Is the CCSD density matrix that of any state? 1,4-diazabutadiene (HNCHCHNH) with its H1–N1–C1–C2 dihedral at 60°, (6e, 6o)

The model geometry is planar C2h, with these bond lengths in Å: C1–N1, C2–N2 1.26; C1–C2 1.48; N1–H1, N2–H4 1.02; C1–H2, C2–H3 1.09. Angles: N1–C1–C2 127°, H2–C1–C2 116°, H1–N1–C1 115°. Dihedrals: N1–C1–C2–N2 180°, H1–N1–C1–C2 0°. From there the two halves turn rigidly about C1–N1, until the dihedral H1–N1–C1–C2 is 60°. H is the Coulomb Hamiltonian of 6 electrons in the 6 natural orbitals of a singlet CASSCF/6-31G solution, with 12 inner orbitals kept full. This finite model is defined by its integrals in double precision, and its lower bounds say nothing about the continuum.

Orbitals (main atomic weights):
1: σ(C1–N1); N1 2p 54%, C1 2p 30%
2: π(C–N, C–C); C2 2p 30%, C1 2p 28%, N2 2p 21%
3: π(C–N); N1 2p 33%, N2 2p 33%, C2 2p 17%
4: π*(C–N); N2 2p 30%, N1 2p 26%, C1 2p 22%
5: π*(C–N, C–C); C2 2p 34%, C1 2p 33%, N2 2p 17%
6: σ*(C1–N1); C1 2p 28%, N1 2p 28%, C1 2s 23%

The determinant Φ with occupations |222000⟩ lies at −186.7632 hartree. E is H's lowest singlet eigenvalue, in millihartree (mEh) from there, and −E will be called the correlation energy. Which positivity conditions do the CCSD moments break, and does that take the CCSD energy below E?

Energy bounds are rounded outwards (lower ones down, upper ones up), and the Hartree–Fock, MP2, CCSD and CCSD(T) energies towards E. The bounds' gaps, and the percentages that follow, come from the printed numbers.

⟨H⟩ is linear in the one- and two-electron density matrices (the moments), so its minimum under conditions that every state obeys is a lower bound, here certified in interval arithmetic. The minimizing moments are called the optimum. With annihilators a, occupations n = a†a and their total N, ⟨B†B⟩ ≥ 0 for any linear combination B of monomials aa (D), a†a† (Q) or a†a (G). For aaa (T1) or a†aa (T2), the three-electron terms cancel in ⟨B†B + BB†⟩ ≥ 0. The moments are spin-invariant, and obey the sum rules ⟨X(N − 6)⟩ = ⟨XS_z⟩ = 0 for X = 1 or a†a.

Full CI (175 singlet functions) gives a state Ψ with the leading weights |222000⟩ 0.894, |211110⟩ 0.038, |220200⟩ 0.032, |202200⟩ 0.0091, |202020⟩ 0.0057, |220020⟩ 0.0049. Ψ proves E ≤ −107.119 and is numerically exact, so a lower bound's gap to that is its own slack. MP2, CCSD (iterated from the CISD amplitudes) and CCSD(T) are floating-point values for the same H, on the restricted Hartree–Fock solution that Φ relaxes to. Its HOMO–LUMO gap is 0.53 hartree. In mEh from Φ, it lies at −0.284, MP2 at −73.685, CCSD at −106.426 and CCSD(T) at −106.803.

The CCSD moments are symmetrized matrix elements between its left (Λ) and right states. They obey the sum rules and give its energy, but since the two states differ, squares need not be positive. Like the optima, they are uncertified. In this selection, n with no arrow counts both spins, and S is an orbital's spin.
rounded mean of | Ψ | CCSD | DQG+T1+T2 | DQG
n₁ | 1.982 | 1.982 | 1.982 | 1.980
n₂ | 1.923 | 1.924 | 1.923 | 1.922
n₃ | 1.877 | 1.878 | 1.877 | 1.865
n₄ | 0.132 | 0.130 | 0.132 | 0.142
n₅ | 0.068 | 0.067 | 0.068 | 0.072
n₆ | 0.018 | 0.018 | 0.018 | 0.020
a†₄↑a†₄↓a₃↓a₃↑ | −0.174 | −0.175 | −0.175 | −0.197
a†₄↑a†₄↓a₂↓a₂↑ | −0.094 | −0.092 | −0.094 | −0.094
a†₅↑a†₅↓a₂↓a₂↑ | −0.079 | −0.082 | −0.080 | −0.106
S₂·S₃ | −0.028 | −0.029 | −0.028 | −0.022
S₄·S₅ | −0.028 | −0.029 | −0.028 | −0.022

An eigenvalue is the least value of a condition's mean square over B with coefficients of norm 1. For the CCSD moments:
condition | eigenvalue | its operator B
D | −0.00034 | 0.99 a₅↓a₅↑ + …
Q | −0.00022 | 0.99 a†₂↑a†₂↓ + …
G | −0.00038 | 0.81 a†₃↑a₅↓ − 0.55 a†₂↑a₄↓ + 0.13 a†₄↑a₂↓ − 0.11 a†₅↑a₃↓ + …
T1 | −0.00002 | 0.40 a₅↑a₃↓a₁↑ − 0.38 a₅↓a₃↑a₁↑ + 0.37 a₆↑a₃↓a₃↑ − 0.32 a₆↑a₃↓a₂↑ + 0.31 a₆↑a₃↑a₂↓ + …
T2 | −0.0010 | 0.45 n₅↓a₄↑ + 0.37 n₄↓a₄↑ + 0.32 n₅↑a₄↑ − 0.30 a†₂↓a₅↑a₃↓ − 0.26 a†₂↑a₅↑a₃↑ + …

CCSD violates D, for example on orbitals 2 [π(C–N, C–C)], 3 [π(C–N)] and 5 [π*(C–N, C–C)]. Take B₁ = a₂↓a₂↑, B₂ = a₃↓a₃↑ and B₃ = a₅↓a₅↑.
rounded mean of | Ψ | CCSD
B₁†B₁ = n₂↑n₂↓ | 0.93969 | 0.93984
B₂†B₂ = n₃↑n₃↓ | 0.91640 | 0.91658
B₃†B₃ = n₅↑n₅↓ | 0.01262 | 0.01166
B₁†B₂ = a†₂↑a†₂↓a₃↓a₃↑ | 0.02261 | 0.02316
B₁†B₃ = a†₂↑a†₂↓a₅↓a₅↑ | −0.07919 | −0.08170
B₂†B₃ = a†₃↑a†₃↓a₅↓a₅↑ | −0.07082 | −0.06855
For B = B₁ + B₂ + 12B₃, the last column gives ⟨B†B⟩ = 0.93984 + 0.91658 + 144×0.01166 + 2×0.02316 − 24×0.08170 − 24×0.06855 = −0.02422, against 0.11835 in Ψ.

CCSD violates Q, for example on orbitals 2 [π(C–N, C–C)], 4 [π*(C–N)] and 5 [π*(C–N, C–C)]. Take B₁ = a†₅↑a†₅↓, B₂ = a†₄↑a†₄↓ and B₃ = a†₂↑a†₂↓.
rounded mean of | Ψ | CCSD
B₁†B₁ = (1−n₅↑)(1−n₅↓) = 1 − n₅↑ − n₅↓ + n₅↑n₅↓ | 0.94432 | 0.94431
B₂†B₂ = (1−n₄↑)(1−n₄↓) = 1 − n₄↑ − n₄↓ + n₄↑n₄↓ | 0.91185 | 0.91217
B₃†B₃ = (1−n₂↑)(1−n₂↓) = 1 − n₂↑ − n₂↓ + n₂↑n₂↓ | 0.01695 | 0.01581
B₁†B₂ = a₅↓a₅↑a†₄↑a†₄↓ = a†₄↑a†₄↓a₅↓a₅↑ | 0.01993 | 0.02063
B₁†B₃ = a₅↓a₅↑a†₂↑a†₂↓ = a†₂↑a†₂↓a₅↓a₅↑ | −0.07919 | −0.08170
B₂†B₃ = a₄↓a₄↑a†₂↑a†₂↓ = a†₂↑a†₂↓a₄↓a₄↑ | −0.09431 | −0.09190
For B = 3B₁ + 4B₂ + 38B₃, the last column gives ⟨B†B⟩ = 9×0.94431 + 16×0.91217 + 1444×0.01581 + 24×0.02063 − 228×0.08170 − 304×0.09190 = −0.14693, against 1.31704 in Ψ.

CCSD violates G, for example on orbitals 2 [π(C–N, C–C)], 3 [π(C–N)], 4 [π*(C–N)] and 5 [π*(C–N, C–C)]. Take B₁ = a†₅↑a₃↓, B₂ = a†₄↑a₂↓ and B₃ = a†₃↑a₅↓.
rounded mean of | Ψ | CCSD
B₁†B₁ = n₃↓(1−n₅↑) = n₃↓ − n₃↓n₅↑ | 0.91915 | 0.91841
B₂†B₂ = n₂↓(1−n₄↑) = n₂↓ − n₂↓n₄↑ | 0.91458 | 0.91398
B₃†B₃ = (1−n₃↑)n₅↓ = n₅↓ − n₃↑n₅↓ | 0.01482 | 0.01292
B₁†B₂ = a†₃↓a₅↑a†₄↑a₂↓ = −a†₃↓a†₄↑a₅↑a₂↓ | −0.01478 | −0.01481
B₁†B₃ = a†₃↓a₅↑a†₃↑a₅↓ = −a†₃↑a†₃↓a₅↓a₅↑ | 0.07082 | 0.06855
B₂†B₃ = a†₂↓a₄↑a†₃↑a₅↓ = a†₂↓a†₃↑a₅↓a₄↑ | −0.08756 | −0.08635
For B = 3B₁ − 4B₂ − 40B₃, the last column gives ⟨B†B⟩ = 9×0.91841 + 16×0.91398 + 1600×0.01292 + 24×0.01481 − 240×0.06855 − 320×0.08635 = −0.16719, against 1.95635 in Ψ.

The lower bounds L are:
conditions | L | gap over −E | seconds
DQ | −271.141 | 153% | 0.05
DQG | −110.992 | 3.6% | 0.09
DQG+T1 | −108.004 | 0.83% | 0.2
DQG+T1+T2 | −107.213 | 0.088% | 1.2
Each comes with an identity ⟨H⟩ − L = a sum of squares, which holds for any moments that obey the sum rules. Split by condition, the certificates found give, in mEh:
certificate | moments | D | Q | G | T1 | T2 | rounding | ⟨H⟩ − L
DQ | Ψ | 81.805 | 82.216 | – | – | – | 0.001 | 164.022
DQ | CCSD | 81.570 | 83.145 | – | – | – | 0.000 | 164.715
DQG | Ψ | 0.675 | 0.332 | 2.865 | – | – | 0.001 | 3.873
DQG | CCSD | 0.706 | 0.350 | 3.510 | – | – | 0.000 | 4.566
DQG+T1 | Ψ | 0.130 | 0.032 | 0.523 | 0.199 | – | 0.001 | 0.885
DQG+T1 | CCSD | 0.002 | 0.029 | 1.289 | 0.258 | – | 0.000 | 1.578
DQG+T1+T2 | Ψ | 0.001 | 0.001 | 0.040 | 0.005 | 0.047 | 0.000 | 0.094
DQG+T1+T2 | CCSD | 0.008 | 0.019 | 0.132 | 0.023 | 0.607 | −0.002 | 0.787

CCSD is at least 0.693 mEh above E (about 0.65% of −E), although no state has its moments. CCSD(T) is at least 0.316 mEh above E (about 0.29% of −E). MP2 is at least 33.434 mEh above E (about 31% of −E).